Delsarte–Yudin bounds for 65 axes on ℝP² with the Riesz repulsion 1/r⁴

N = 65 undirected axes in ℝ³ act as classical particles. Two at an angle θ have the distance r = sin θ. The energy E sums 1/r⁴ over all 2080 pairs, and E₀ is its minimum.

Bounds are rounded outwards (lower ones down, upper ones up). Gaps come from the printed bounds.

With t = cos²θ, a pair has f(t) = 1/(1 − t)². The zonal polynomials of ℝP² are P₁ = (3t − 1)/2, P₂ = (35t² − 30t + 3)/8, P₃ = (231t³ − 315t² + 105t − 5)/16, P₄ = (6435t⁴ − 12012t³ + 6930t² − 1260t + 35)/128, P₅ = (46189t⁵ − 109395t⁴ + 90090t³ − 30030t² + 3465t − 63)/256, … By the addition theorem, each structure factor S_k = 1 + (2/65) Σ_pairs P_k(t) is a sum of squares. For h = Σ c_k P_k,
E = 2112.5 c₀ − 32.5 h(1) + Σ_pairs (f − h) + 32.5 Σ_(k≥1) c_k S_k,
so E₀ ≥ 2112.5 c₀ − 32.5 h(1) if h ≤ f and c₁, c₂, … ≥ 0.

Where should h touch f? The uniform moments are ⟨t^j⟩ = 1/3, 1/5, 1/7, 1/9, 1/11, 1/13, 1/15, 1/17, 1/19, … If S₁ to S_m vanished, a particle's 64 partners would have Σ t^j = 65⟨t^j⟩ − 1 = 62/3, 12, 58/7, 56/9, 54/11, 4, 10/3, 48/17, 46/19, … up to j = m. Rule m, the Gauss or Radau quadrature for these sums, puts w partners at each root t of a polynomial. As f's derivatives are nonnegative, its Hermite interpolant there is an h ≤ f. Each has c_k ≥ 0, and proves E₀ ≥ 32.5 Σ w f. The last column is the rule's own 1 + Σ w P_(m+1)(t), which no real configuration can make negative. All entries are calculated from the unrounded t and w.
m | polynomial | t (w) | f(t) | lower bound | S_(m+1)
1 | 96t − 31 | 0.323 (64) | 2.181 | 4537 | −23
2 | t(31t − 18) | 0 (28.41), 18/31 (35.59) | 1.000, 5.686 | 7501 | −19
3 | 413t² − 342t + 33 | 0.112 (41.64), 0.717 (22.36) | 1.267, 12.45 | 10761 | −16
4 | t(693t² − 742t + 153) | 0 (18.13), 0.279 (30.52), 0.792 (15.35) | 1.000, 1.923, 23.10 | 14019 | −14
5 | 1155t³ − 1512t² + 483t − 22 | 0.054 (29.74), 0.418 (22.98), 0.836 (11.28) | 1.118, 2.956, 37.30 | 16966 | −12
6 | t(9438t³ − 14553t² + 6300t − 665) | 0 (13.23), 0.156 (24.18), 0.522 (17.8), 0.863 (8.79) | 1.000, 1.405, 4.386, 53.48 | 19347 | −9.7
7 | 47619t⁴ − 84084t³ + 45738t² − 7812t + 203 | 0.031 (22.79), 0.258 (19.76), 0.596 (14.19), 0.879 (7.25) | 1.066, 1.819, 6.140, 68.81 | 21007 | −7.5
8 | t(70499t⁴ − 138996t³ + 90090t² − 21252t + 1323) | 0 (10.22), 0.095 (19.37), 0.343 (16.31), 0.645 (11.71), 0.888 (6.38) | 1.000, 1.222, 2.318, 7.923, 79.95 | 21927 | −4.5
9 | 92378t⁵ − 196911t⁴ + 144144t³ − 42042t² + 4158t − 63 | 0.018 (17.5), 0.157 (16.27), 0.397 (13.84), 0.668 (10.35), 0.891 (6.04) | 1.038, 1.409, 2.747, 9.059, 84.71 | 22241 | 0.62
At m = 10, the rule has a root outside (0, 1). Rule 9 has S₁₁ = 13, S₁₂ = −5.0, S₁₃ = −0.26, S₁₄ = 0.18, S₁₅ = 0.44.

For an explicit h of degree 4, round the nodes to 0, 0.3, 0.3, 0.8, 0.8 (doubled where h is tangent). Calculated unrounded and shown to 4 decimals, f's divided differences are
order 0: 1, 2.0408, 2.0408, 25, 25
order 1: 3.4694, 5.8309, 45.9184, 250
order 2: 7.8717, 80.1749, 408.1633
order 3: 90.379, 655.9767
order 4: 706.9971
h = 1 + 3.4694t + 7.8717t(t − 0.3) + 90.379t(t − 0.3)² + 706.9971t(t − 0.3)²(t − 0.8)
= 1 − 41.6618t + 356.6327t² − 899.4169t³ + 706.9971t⁴
= 8.5064 + 33.3772 P₁ + 38.492 P₂ + 29.1124 P₃ + 14.063 P₄.
Here f − h = t(t − 0.3)²(t − 0.8)² f⁽⁵⁾(ξ)/120 ≥ 0, h(1) = 123.551 and E₀ ≥ 13954.

Rule 9 violates S₁₂ ≥ 0. Linear programs go further, with h ≤ f proved in interval arithmetic.
degree | k > 9 held at S_k ≈ 0 | nearest shells t (w) with w ≥ 0.01, uncertified | lower bound | next S_k ≤ −0.002 (k ≤ 28) | seconds
12 | 12 | 0.404 (13.36), 0.67 (10.2), 0.892 (6.01) | 22260 | S₁₃ = −5.6 | 0.08
13 | 12, 13 | 0.423 (11.71), 0.674 (9.9), 0.892 (5.97) | 22287 | S₁₄ = −5.5 | 0.09
14 | 12, 13, 14 | 0.474 (7.02), 0.68 (9.3), 0.892 (5.93) | 22319 | S₁₅ = −5.1 | 0.06
15 | 12, 13, 14, 15 | 0.547 (4.61), 0.689 (8.15), 0.893 (5.87) | 22350 | S₁₆ = −4.2 | 0.09
28 | 12, 13, 14, 15, 16, 17, 20, 21, 24, 25, 26 | 0.622 (6.11), 0.713 (4.95), 0.893 (5.8) | 22384 | – | 0.1

The best of 1000 numerical descents has, numerically, the point group C2h, 36 kinds of site and the Delaunay coordinations 5 (×6), 6 (×59), with t from 4×10⁻⁷ to 0.915. Its verified energy gives 22384 ≤ E₀ ≤ 22685. Relative to the upper bound, the gap is 80% at degree 1, 67% at 2, 53% at 3, 38% at 4, 25% at 5, 15% at 6, 7.4% at 7, 3.3% at 8, 2.0% at 9, 1.9% at 12, 1.8% at 13, 1.6% at 14, 1.5% at 15 and 1.3% at 28.

Of the remaining gap of 301, Σ (f − h) supplies 60.4% (all shares are uncertified, and from unrounded values). Here the trial's pairs are assigned to the relaxed optimum's nearest shell in t, for the first 7 of 11:
r | partners, relaxed | partners, trial | share of gap
0.327 | 5.80 | 5.91 | 57.7%
0.536 | 4.95 | 5.35 | 2.1%
0.615 | 6.11 | 5.97 | 0.5%
0.761 | 8.90 | 8.43 | 0.1%
0.833 | 6.23 | 5.72 | under 0.1%
0.889 | 1.52 | 3.63 | under 0.1%
0.920 | 9.93 | 7.54 | under 0.1%
The S_k supply 39.6%, with 13.0% from those that the next table leaves out. Forbidding P_k at degree 28 adds the last column to the relative gap. A 0 means zero within the solvers' tolerance.
k | c_k | relaxed S_k | trial S_k | share of gap | loss
1 | 83.8 | 0 | 0.0019 | 1.7% | 88%
2 | 116 | 0 | 0.00077 | 1.0% | 75%
7 | 29.0 | 0 | 0.014 | 4.3% | 11%
8 | 12.6 | 0 | 0.060 | 8.2% | 5.2%
9 | 3.41 | 0 | 0.092 | 3.4% | 1.7%
10 | 0 | 3.2 | 3.6 | 0% | 0
11 | 0 | 5.9 | 4.7 | 0% | 0
12 | 1.13 | 0 | 0.087 | 1.1% | 0.38%
13 | 1.93 | 0 | 0.33 | 6.9% | 0.32%

No slack term can exceed the gap, so a ground state has every r ≥ 0.2 (by interval bounds on the last f − h; the trial's least is 0.291) and S₁ ≤ 301/(32.5c₁) ≤ 0.12.